Building the Kantorovich potential of four dipoles on 11 sites of a honeycomb lattice

A finite lattice model has four dipoles, at most one per site. Along two unit vectors at 60°, the sites are A (3,0), B (4,0), C (2,1), D (4,1), E (0,2), F (2,2), G (3,2), H (0,3), J (1,3), K (1,4), L (2,4):

      A B
     C   D
  E   F G
   H J
      K L

The dipolar pair energy 200/r³ is rounded to w = 200, 38, 25, 11, 7, 5, 4 at squared distances r² = 1, 3, 4, 7, 9, 12, 13. The mean occupations are ρ = A 0.4, B 0.3, C 0.6, D 0.3, E 0.3, F 0.6, G 0.4, H 0.3, J 0.4, K 0.2, L 0.2. A plan is a mixture of configurations (lists of occupied sites) with these means, and V is the least mean repulsion of any plan. No quantum state with these occupations has less.

The pair energies are
    B   C   D  E   F   G   H   J   K   L
A 200 200  38 11  38  25   7  11   5   4
B      38 200  5  25  38   4   7   4   5
C          25 38 200  38  25  38  11   7
D              4  38 200   5  11   7  11
E                 25   7 200  38  11   5
F                    200  38 200  38  25
G                         11  38  25  38
H                            200  38  11
J                                200  38
K                                    200

Given any potential u on the sites, call a configuration's repulsion minus its sum of u its net energy. If c is the lowest of the 330 net energies, averaging gives V ≥ c + Σ u_i ρ_i. Start from the Fermi–Amaldi potential, 3/4 of Σ_{j≠i} w_ij ρ_j, rounded: u = A 177, B 150, C 204, D 153, E 95, F 259, G 193, H 148, J 215, K 135, L 76. The lowest is ADFH, with c = 164 − 177 − 153 − 259 − 148 = −573, so V ≥ −573 + 717.8 = 144.8.

If every lowest configuration has at most k dipoles in a set S, but ρ(S) > k, raising u on S by δ gains δ(ρ(S) − k), until a fuller configuration ties. Each step scans many sets for an S with a large gain. It lists the configurations that are lowest, then one that ties with them soonest and its present net energy. A site written twice counts double, and is raised by 2δ.
1. S = CF has ρ = 1.2 but gets 1 from ADFH. CDFH has 2 there, at 331 − 204 − 153 − 259 − 148 = −433, so δ = 140. Now u = (177, 150, 344, 153, 95, 399, 193, 148, 215, 135, 76), c = −713, V ≥ 172.8.
2. S = EL has ρ = 0.5 but gets none from ADFH, CDFH. AEFK has 1 there, at 128 − 177 − 95 − 399 − 135 = −678, so δ = 35. Now u = (177, 150, 344, 153, 130, 399, 193, 148, 215, 135, 111), c = −713, V ≥ 190.3.
3. S = CEGJL has ρ = 1.9 but gets at most 1 from ADFH, AEFK, CDFH. AEFL has 2 there, at 108 − 177 − 130 − 399 − 111 = −709, so δ = 4. Now u = (177, 150, 348, 153, 134, 399, 197, 148, 219, 135, 115), c = −717, V ≥ 193.9.
4. S = DEGHJKL has ρ = 2.1 but gets 2 from AEFK, AEFL, BCGJ, CDFH. CDJL has 3 there, at 130 − 348 − 153 − 219 − 115 = −705, so δ = 12. Now u = (177, 150, 348, 165, 146, 399, 209, 160, 231, 147, 127), c = −741, V ≥ 195.1.
5. S = ADG has ρ = 1.1 but gets 1 from AEFK, AEFL, BCGJ, CDFH, CDJL. ADFH has 2 there, at 164 − 177 − 165 − 399 − 160 = −737, so δ = 4. Now u = (181, 150, 348, 169, 146, 399, 213, 160, 231, 147, 127), c = −745, V ≥ 195.5.
6. S = GHKL has ρ = 1.1 but gets 1 from ADFH, AEFK, AEFL, BCGJ, CDFH, CDJL. AFHL has 2 there, at 123 − 181 − 399 − 160 − 127 = −744, so δ = 1. Now u = (181, 150, 348, 169, 146, 399, 214, 161, 231, 148, 128), c = −746, V ≥ 195.6.
7. S = DEGGHKL has ρ = 2.1 but gets 2 from ADFH, AEFK, AEFL, AFHL, BCGJ, CDFH, CDJL. CEGJ has 3 there, at 197 − 348 − 146 − 214 − 231 = −742, so δ = 4. Now u = (181, 150, 348, 173, 150, 399, 222, 165, 231, 152, 132), c = −754, V ≥ 196.
8. S = DFGGKL has ρ = 2.1 but gets 2 from ADFH, AEFK, AEFL, AFHL, BCGJ, CDFH, CDJL, CEGJ. CDFK has 3 there, at 319 − 348 − 173 − 399 − 152 = −753, so δ = 1. Now u = (181, 150, 348, 174, 150, 400, 224, 165, 231, 153, 133), c = −756, V ≥ 196.1.

The lowest configurations can now be mixed into ρ, and such a plan attains the bound:
probability | configuration | repulsion | sum of u
0.3 | BCGJ | 38 + 38 + 7 + 38 + 38 + 38 = 197 | 953
0.1 | ADFH | 38 + 38 + 7 + 38 + 5 + 38 = 164 | 920
0.1 | AEFK | 11 + 38 + 5 + 25 + 11 + 38 = 128 | 884
0.1 | AEFL | 11 + 38 + 4 + 25 + 5 + 25 = 108 | 864
0.1 | AFHL | 38 + 7 + 4 + 38 + 25 + 11 = 123 | 879
0.1 | CDFH | 25 + 200 + 25 + 38 + 5 + 38 = 331 | 1087
0.1 | CDFK | 25 + 200 + 11 + 38 + 7 + 38 = 319 | 1075
0.1 | CEGJ | 38 + 38 + 38 + 7 + 38 + 38 = 197 | 953
Hence V = 0.3·197 + 0.1·164 + 0.1·128 + 0.1·108 + 0.1·123 + 0.1·331 + 0.1·319 + 0.1·197 = 196.1, which is 282.28 below the mean field, Σ_{i<j} w_ij ρ_i ρ_j = 478.38. Relative to that 282.28, the gap was 18% initially, 2.1% after step 2, 0.35% after step 4, 0.18% after step 6 and 0.035% after step 7.